Casimir bounds for Cr₉ as a ring of 9 with second-neighbour bonds

All 9 sites are Cr³⁺ (s = 3/2). H = Σ J Sᵢ·Sⱼ over 18 bonds (model values, cm⁻¹):
J = 12 on 1–3, 1–8, 2–4, 2–9, 3–5, 4–6, 5–7, 6–8, 7–9
J = 6 on 1–2, 1–9, 2–3, 3–4, 4–5, 5–6, 6–7, 7–8, 8–9
Bound E₀, the lowest of its 262,144 energies, by splitting H into solvable pieces.

Bounds are rounded outwards (lower ones down, upper ones up). Gaps, the slack and its shares come from the printed numbers.

If H is a sum of pieces, E₀ is at least the sum of their lowest eigenvalues. S(A) sums the spins on the sites A, so S(A)² = Σ s(s+1) + 2Σ Sᵢ·Sⱼ. Two such spins of sizes a and b, coupled to c (written a ⊗ b → c), have S(A)·S(B) = [c(c+1) − a(a+1) − b(b+1)]/2. Images are under the 18 symmetries generated by (2 9)(3 8)(4 7)(5 6) and (1 2 3 4 5 6 7 8 9).

Minimizing each bond, E₀ ≥ −9×6×(3/2)×(3/2 + 1) − 9×12×(3/2)×(3/2 + 1) = −607.5. That would need S₁·S(2,3,8,9) = −4×3.75 = −15, below its minimum −10.5.

A star is a site with some of its neighbours. A linear program shares the couplings among stars:
  3 S₁·S(2,3,8) ≥ −3×(3/2)×(9/2 + 1) = −24.75 [18 images]
Pairs in several pieces get their full J: 2×3 = 6 on 1–2; 4×3 = 12 on 1–3 (and pairs equivalent by symmetry). So E₀ ≥ −18×24.75 = −445.5. No weights do better: ⟨Sᵢ·Sⱼ⟩ = −2.25 on 1–2, 1–9, 2–3, 3–4, 4–5, 5–6, 6–7, 7–8, 8–9; −3 on 1–3, 1–8, 2–4, 2–9, 3–5, 4–6, 5–7, 6–8, 7–9 obeys all such inequalities at this energy. But it makes S(1,2,3)² = 11.25 + 2×(−2×2.25 − 3) = −3.75, below its minimum 0.75.

Adding triangles:
  4.5 S₁·S(3,8) ≥ −4.5×(3/2)×(3 + 1) = −27 [9 images]
  1.5 S(1,2,3)² ≥ 1.5×(1/2)×(3/2) = 1.125 [9 images]
Pairs in several pieces get their full J: 2×3 = 6 on 1–2; 2×4.5 + 3 = 12 on 1–3 (and pairs equivalent by symmetry). Subtract the squares' s(s+1) terms, 40.5×3.75 = 151.875. So E₀ ≥ −9×27 + 9×1.125 − 151.875 = −384.75. Bicliques such as S(1,2)·S(3,9) gain nothing.

S(A)², S(B)² and S(A)·S(B) commute, so mixed pieces are solvable too, bonded or not:
  (145/124) S(1…9)² ≥ (145/124)×(1/2)×(3/2) = 435/496
  −(26/31) S₁·S(4,5,6,7) + (39/124) S(4,5,6,7)² is least at 3/2 ⊗ 2 → 7/2: −(26/31)×3 + (39/124)×6 = −39/62 [9 images]
  −(20/31) S(1,2)·S(5,6,7) + (5/31) S(1,2)² + (45/124) S(5,6,7)² is least at 3 ⊗ 5/2 → 11/2: −(20/31)×(15/2) + (5/31)×12 + (45/124)×(35/4) = 135/496 [9 images]
  (119/31) S₁·S(3,8) + (119/124) S(3,8)² is least at 3/2 ⊗ 3 → 3/2: (119/31)×(−6) + (119/124)×12 = −357/31 [9 images]
Pairs in several pieces get their full J: 145/62 + 2×45/62 + 3×39/62 + 10/31 = 6 on 1–2; 2×119/31 + 145/62 + 45/62 + 2×39/62 = 12 on 1–3; 145/62 + 39/62 − 2×20/31 − 2×26/31 = 0 on 1–4; 145/62 + 119/62 − 4×20/31 − 2×26/31 = 0 on 1–5 (and pairs equivalent by symmetry). Subtract the squares' s(s+1) terms, (3213/62)×(15/4) = 48195/248. So E₀ ≥ 435/496 − 9×39/62 + 9×135/496 − 9×357/31 − 48195/248 = −37239/124.

Any state's mean energy bounds E₀ from above. A collinear state with 2, 3, 6, 7 down frustrates 1–8, 1–9, 2–3, 4–5, 6–7, 8–9 and gives −8×27 − 4×13.5 + 5×13.5 + 27 = −175.5. In a coupled state Sᵢ acts as gᵢS(A) (projection theorem), with g = 1 at first. Joining A to B adds the energy K times the product S(A)·S(B), where K = Σ J gᵢgⱼ over the bonds between them:
  Align S(3,8) to 3: g = 1/2.
  Align S(5,9) to 3: g = 1/2.
  S₁ with S(3,8), 3/2 ⊗ 3 → 3/2: product (3.75 − 3.75 − 12)/2 = −6, K = 2×12×(1/2) = 12, energy −72; g scales by (3.75 − 6)/3.75 = −3/5 and 8/5.
  S(1,3,8) with S₄, 3/2 ⊗ 3/2 → 3: product (12 − 3.75 − 3.75)/2 = 2.25, K = 6×(4/5) = 4.8, energy 10.8; g scales by 1/2 and 1/2.
  S(5,9) with S₇, 3 ⊗ 3/2 → 3/2: product (3.75 − 12 − 3.75)/2 = −6, K = 2×12×(1/2) = 12, energy −72; g scales by (12 − 6)/3.75 = 8/5 and −3/5.
  S(1,3,4,8) with S₆, 3 ⊗ 3/2 → 3/2: product (3.75 − 12 − 3.75)/2 = −6, K = 12×(1/2) + 12×(2/5) = 10.8, energy −64.8; g scales by (12 − 6)/3.75 = 8/5 and −3/5.
  S(1,3,4,6,8) with S(5,7,9), 3/2 ⊗ 3/2 → 2: product (6 − 3.75 − 3.75)/2 = −0.75, K = 6×(−12/25)×(4/5) + 12×(16/25)×(4/5) + 6×(4/5)×(4/5) + 6×(−3/5)×(4/5) + 6×(−3/5)×(−3/5) + 6×(−3/5)×(16/25) + 6×(16/25)×(4/5) = 7.728, energy −5.796; g scales by 1/2 and 1/2.
  S(1,3…9) with S₂, 2 ⊗ 3/2 → 1/2: product (0.75 − 6 − 3.75)/2 = −4.5, K = 6×(−6/25) + 6×(8/25) + 2×12×(2/5) = 10.08, energy −45.36.
So E₀ ≤ −2×72 + 10.8 − 64.8 − 5.796 − 45.36 = −249.156, with S = 1/2.

method | certified E₀ | relative gap to −282.57
18 bonds | ≥ −607.50 | 115%
+ 99 stars | ≥ −445.50 | 58%
+ 9 triangles | ≥ −384.75 | 36%
+ 9 bicliques | ≥ −384.75 | 36%
28 pieces as above | ≥ −300.32 | 6.3%
SDP, ⟨O†O⟩ ≥ 0 for O linear in the spins (4 moments, <0.1 s) | ≥ −345.42 | 22%
SDP, O quadratic (54 moments, <0.1 s) | ≥ −289.49 | 2.4%
collinear | ≤ −175.50 | 38%
coupled | ≤ −249.15 | 12%
matrix-product state (80 multiplets kept, S = 1/2, 2 s) | ≤ −282.57 | 0

Uncertified ⟨Sᵢ·Sⱼ⟩, averaged over images, in the matrix-product state (coupled state in brackets): 0.16 (0.14) on 1–2, −2.70 (−2.38) on 1–3. The last split's slack, −282.57 + 300.32 = 17.75, divides among its pieces by how far their means in that state (from unrounded correlations) exceed their minima:
piece | mean | minimum | share with images
−(20/31) S(1,2)·S(5,6,7) + (5/31) S(1,2)² + (45/124) S(5,6,7)² | 0.985 | 135/496 | 36%
−(26/31) S₁·S(4,5,6,7) + (39/124) S(4,5,6,7)² | 0.05 | −39/62 | 34%
(119/31) S₁·S(3,8) + (119/124) S(3,8)² | −10.94 | −357/31 | 29%
(145/124) S(1…9)² | 435/496 | 435/496 | 0%
Rounding makes the shares total 99%.